Bounds on the charge gap of a C₁₂H₁₀ hydrocarbon with two pentagons in the Hubbard model

The molecule is C₁₂H₁₀, with the SMILES C=CC1=C2C=CC(C=C)=C2C=C1. Its 12 carbons, numbered in that order, have one π orbital each, and the 13 bonds are 1–2–…–9, 10–11–12, 3–12, 4–10 and 7–10. The Hamiltonian is H = −Σ tᵢⱼhᵢⱼ + U Σ nᵢ↑nᵢ↓, where hᵢⱼ = Σσ (c†ᵢσ cⱼσ + h.c.) hops along a bond. The hopping tᵢⱼ is 1.1 on 1–2 and 8–9, 0.9 on 2–3, 4–10 and 7–8, and 1 on the other bonds, with U = 1.

E(N) is the lowest energy of this finite lattice model with N π electrons and any spin. We bound Δ = E(13) + E(11) − 2E(12), the model's ionization energy less its electron affinity.

Bounds are rounded outwards (lower ones down, upper ones up). Differences and percentages come from the printed numbers.

The Hückel levels are −2.4005, −1.7542, −1.2390, −1.2384, −0.7164, −0.4227, 0, 0.9394, 1.1484, 1.5990, 2.0138 and 2.0705, so 12 free electrons close a shell below a gap of 0.4227. Atom by atom, the frontier orbitals are (0.07, 0.03, −0.08, 0.45, −0.14, −0.51, −0.08, 0.03, 0.07, 0.45, −0.14, −0.51) at −0.4227 and (0.35, 0, −0.43, 0, 0.43, 0, −0.43, 0, 0.35, 0, 0.43, 0) at 0.

energy | N = 11 | N = 12 | N = 13 | second difference
free electrons | −15.1197 | −15.5424 | −15.5424 | 0.4227
least interaction energy | 0 | 0 | 1 | 1
best determinant found (upper bounds) | −12.654 | −12.494 | −12.057 | 0.277
Lanczos vector (upper bounds) | −12.855 | −12.702 | −12.254 | 0.295

The Lanczos vectors have spins 1/2, 0 and 1/2. To prove Δ > 0, lower bounds on E(11) and E(13) must add up to more than 2×(−12.702) = −25.404. For each N we minimize ⟨H⟩ over moments for which ⟨A†B⟩ is a positive semidefinite matrix and ⟨A†(Σnᵢ − N)⟩ = 0, averaging over the symmetry (1↔9, 2↔8, 3↔7, 4↔10, 5↔11, 6↔12), and verify the dual solution in interval arithmetic. For N = 11 and 13 every multiplet has a member with total Sᶻ = ½, so that is fixed too. Rung 0 draws A and B from 1, cᵢσ, nᵢ, nᵢ↑nᵢ↓, cᵢ↑cᵢ↓ and the spins Sᵢ, and each later rung adds a family, all together with adjoints, spin-rotated images and i ↔ j.

rung | added | most moments | seconds | E(11) ≥ | E(12) ≥ | E(13) ≥ | Δ ≥ | Δ ≤
0 | – | 468 | 1.4 | −15.120 | −15.289 | −14.543 | −4.259 | 5.469
1 | nᵢ↓cᵢ↑ on the 12 atoms | 672 | 2.3 | −13.105 | −12.999 | −12.426 | −0.127 | 0.889
2 | Sᶻᵢcⱼ↑ + S⁻ᵢcⱼ↓ on the 13 bonds | 1525 | 12 | −12.965 | −12.828 | −12.330 | 0.109 | 0.547
3 | Sᶻᵢcₖ↑ + S⁻ᵢcₖ↓ on the 18 pairs i, k two bonds apart | 3686 | 98 | −12.918 | −12.752 | −12.294 | 0.192 | 0.395

Rung 2 is the first to prove Δ > 0. By the last, 12 electrons are favoured over both 11 and 13 for every chemical potential between −12.702 + 12.918 = 0.216 and −12.294 + 12.702 = 0.408. The last brackets on the three energies are 0.063, 0.050 and 0.040 wide, which makes that on Δ 0.203 wide, or 69% of the trial states' |Δ|.

Rung 2 gives these bounds when it is told less about the sector.

rung 2 with | E(11) ≥ | E(12) ≥ | E(13) ≥ | Δ ≥ | Δ ≤
no condition on Sᶻ | −12.993 | −12.828 | −12.380 | 0.031 | 0.547
only ⟨Σnᵢ⟩ = N | −12.993 | −12.828 | −12.380 | 0.031 | 0.547

These are some of the last rung's uncertified moments, with the symmetry-averaged trial states' in brackets.

moment | N = 11 | N = 12 | N = 13
⟨n₁⟩ | 0.911 (0.913) | 0.932 (0.925) | 1.028 (1.025)
⟨n₂⟩ | 0.974 (0.978) | 0.979 (0.979) | 1.003 (1.002)
⟨n₃⟩ | 0.873 (0.868) | 0.911 (0.894) | 1.065 (1.063)
⟨n₄⟩ | 0.962 (0.967) | 1.150 (1.168) | 1.184 (1.187)
⟨n₅⟩ | 0.866 (0.860) | 0.919 (0.903) | 1.068 (1.066)
⟨n₆⟩ | 0.913 (0.915) | 1.109 (1.131) | 1.152 (1.156)
Σ⟨nᵢ↑nᵢ↓⟩ | 1.948 (2.054) | 2.515 (2.621) | 3.011 (3.079)

For other values of U rung 2 gives:

U | E(11) | E(12) | E(13) | Δ ≥ | trial Δ | Δ ≤
2 | [−11.302, −11.005] | [−10.700, −10.305] | [−9.601, −9.378] | −0.293 | 0.227 | 1.017
4 | [−9.042, −8.395] | [−7.724, −7.139] | [−5.238, −4.713] | −0.002 | 1.170 | 2.340
8 | [−6.788, −5.852] | [−4.662, −4.116] | [1.128, 1.927] | 2.572 | 4.307 | 5.399
16 | [−5.149, −4.171] | [−2.470, −2.146] | [10.834, 11.700] | 9.977 | 11.821 | 12.469